Lowest level of an undecomino with free, repulsive and attractive walls

· A · · ·
B C D E F
G H I J K

In the union of these 11 unit squares, a particle has the energy ∫|∇ψ|² + ∮αψ², so that ∂ψ/∂n + αψ = 0 on the boundary. Here α = −1.5 along the left of BG; α = 1 along the top of B, the top of A and the top of DEF; and α = 0 (free, or Neumann) on every other wall. Bound the lowest eigenvalue λ, in the continuum, and decide its sign. Also bound s = ∫ψ² over the wall with α = −1.5, for the normalized ground state.

Bounds are rounded outwards (lower ones down, upper ones up). Gaps and the bounds on s come from the printed numbers.

A constant ψ gives λ ≤ (1×5 − 1.5×2)/11 = 2/11. Along a straight run of squares, the energy per unit probability is at least the lowest level of an interval with the same length and end coefficients.

direction | runs | length | α at the ends | level ≥
along x | A | 1 | 0, 0 | 0
along x | BCDEF, GHIJK | 5 | −1.5, 0 | −2.2501
along y | ACH | 3 | 0, 1 | 0.1579
along y | BG, DI, EJ, FK | 2 | 0, 1 | 0.2899

No square's two runs are cheaper than C's, so slicing gives λ ≥ −2.0922.

From above, try a piecewise bilinear ψ with these corner values:

 ·  0  0  ·  ·  ·
10  2  1  0  0  0
17  4  1  0  0  0
20  4  1  0  0  0

Summed over A to K, ∫|∇ψ|² = (16 + 808 + 34 + 6 + 0 + 0 + 1284 + 54 + 6 + 0 + 0)/6 = 368 and ∫ψ² = (28 + 2848 + 160 + 12 + 0 + 0 + 5196 + 252 + 12 + 0 + 0)/36 = 709/3. The integral of ψ² is 1588/3 where α = −1.5 and 125/3 where α = 1. So λ ≤ −1153/709 ≤ −1.626.

Hersch's method gives each shared edge its own number p, and adds p∫ψ² over that edge to the energy on one side and −p∫ψ² on the other, which changes nothing in total. Each square then separates into intervals with these Robin coefficients at their ends (α at walls), and λ is at least the lowest square's level. The table gives each interval's two coefficients and its ground state, with rounded constants and coordinates measured within the square, and adds up the exact levels, each rounded down.

square | x ends: ground state | y ends: ground state | level ≥
A | (0, 0): 1 | (−1.371, 1): cosh(1.40(1−y) + 0.90) | −1.9575
B | (−1.5, 1.546): sinh(1.50(1−x) + 2.1) | (−0.324, 1): sin(0.535(1−y) + 0.49) | −2.2429 + 0.2862 = −1.9567
C | (−1.546, 1.475): cosh(1.55(1−x) + 1.9) | (−0.323, 1.371): sin(0.667(1−y) + 0.45) | −2.4008 + 0.4449 = −1.9559
D | (−1.475, 1.485): sinh(1.47(1−x) + 2.8) | (−0.368, 1): sin(0.466(1−y) + 0.44) | −2.1740 + 0.2175 = −1.9565
E | (−1.485, 1.355): cosh(1.49(1−x) + 1.5) | (−0.334, 1): sin(0.520(1−y) + 0.48) | −2.2269 + 0.2707 = −1.9562
F | (−1.355, 0): cosh(1.50(1−x)) | (−0.324, 1): sin(0.535(1−y) + 0.49) | −2.2431 + 0.2862 = −1.9569
G | (−1.5, 1.5): exp(−1.5x) | (0, 0.324): cos(0.540y) | −2.2500 + 0.2918 = −1.9582
H | (−1.5, 1.51): sinh(1.50(1−x) + 2.8) | (0, 0.323): cos(0.539y) | −2.2485 + 0.2910 = −1.9575
I | (−1.51, 1.495): cosh(1.51(1−x) + 2.6) | (0, 0.368): cos(0.572y) | −2.2825 + 0.3269 = −1.9556
J | (−1.495, 1.357): cosh(1.50(1−x) + 1.5) | (0, 0.334): cos(0.548y) | −2.2577 + 0.2999 = −1.9578
K | (−1.357, 0): cosh(1.50(1−x)) | (0, 0.324): cos(0.540y) | −2.2482 + 0.2918 = −1.9564

Hence λ ≥ −1.9582, set by G. Subdividing tightens this. Each row below uses the optimal p on its grid for the lower bound, and Rayleigh–Ritz with piecewise biquadratic functions for the upper one. The best trial state's kinetic energy is 2.39. Graded parts grow as 1:3:5:… from both ends.

parts per side | numbers p | functions | lower | upper | gap/kinetic energy | time
1 | 14 | 61 | −1.9576 | −1.9421 | 0.65% | 10 ms
2 equal | 72 | 209 | −1.9564 | −1.9543 | 0.088% | 30 ms
4 graded | 320 | 769 | −1.95582 | −1.95532 | 0.021% | 50 ms
8 graded | 1344 | 2945 | −1.955635 | −1.955541 | 0.0039% | 0.1 s
16 graded | 5504 | 11521 | −1.955583 | −1.955561 | 0.00092% | 0.5 s

The attraction pulls λ below zero, which the bilinear trial state is the first to prove.

If α = −1.5 is changed to β, the old ground state shows that the new level is at most −1.955561 + (β + 1.5)s.

β | lower | upper | hence
−2.25 | −4.7703 | −4.7701 | s ≤ 3.76
−1.65 | −2.4283 | −2.4282 | s ≤ 3.16
−1.35 | −1.5284 | −1.5282 | s ≥ 2.84
−0.75 | −0.28223 | −0.28219 | s ≥ 2.23

The best biquadratic trial state has s = 3.00.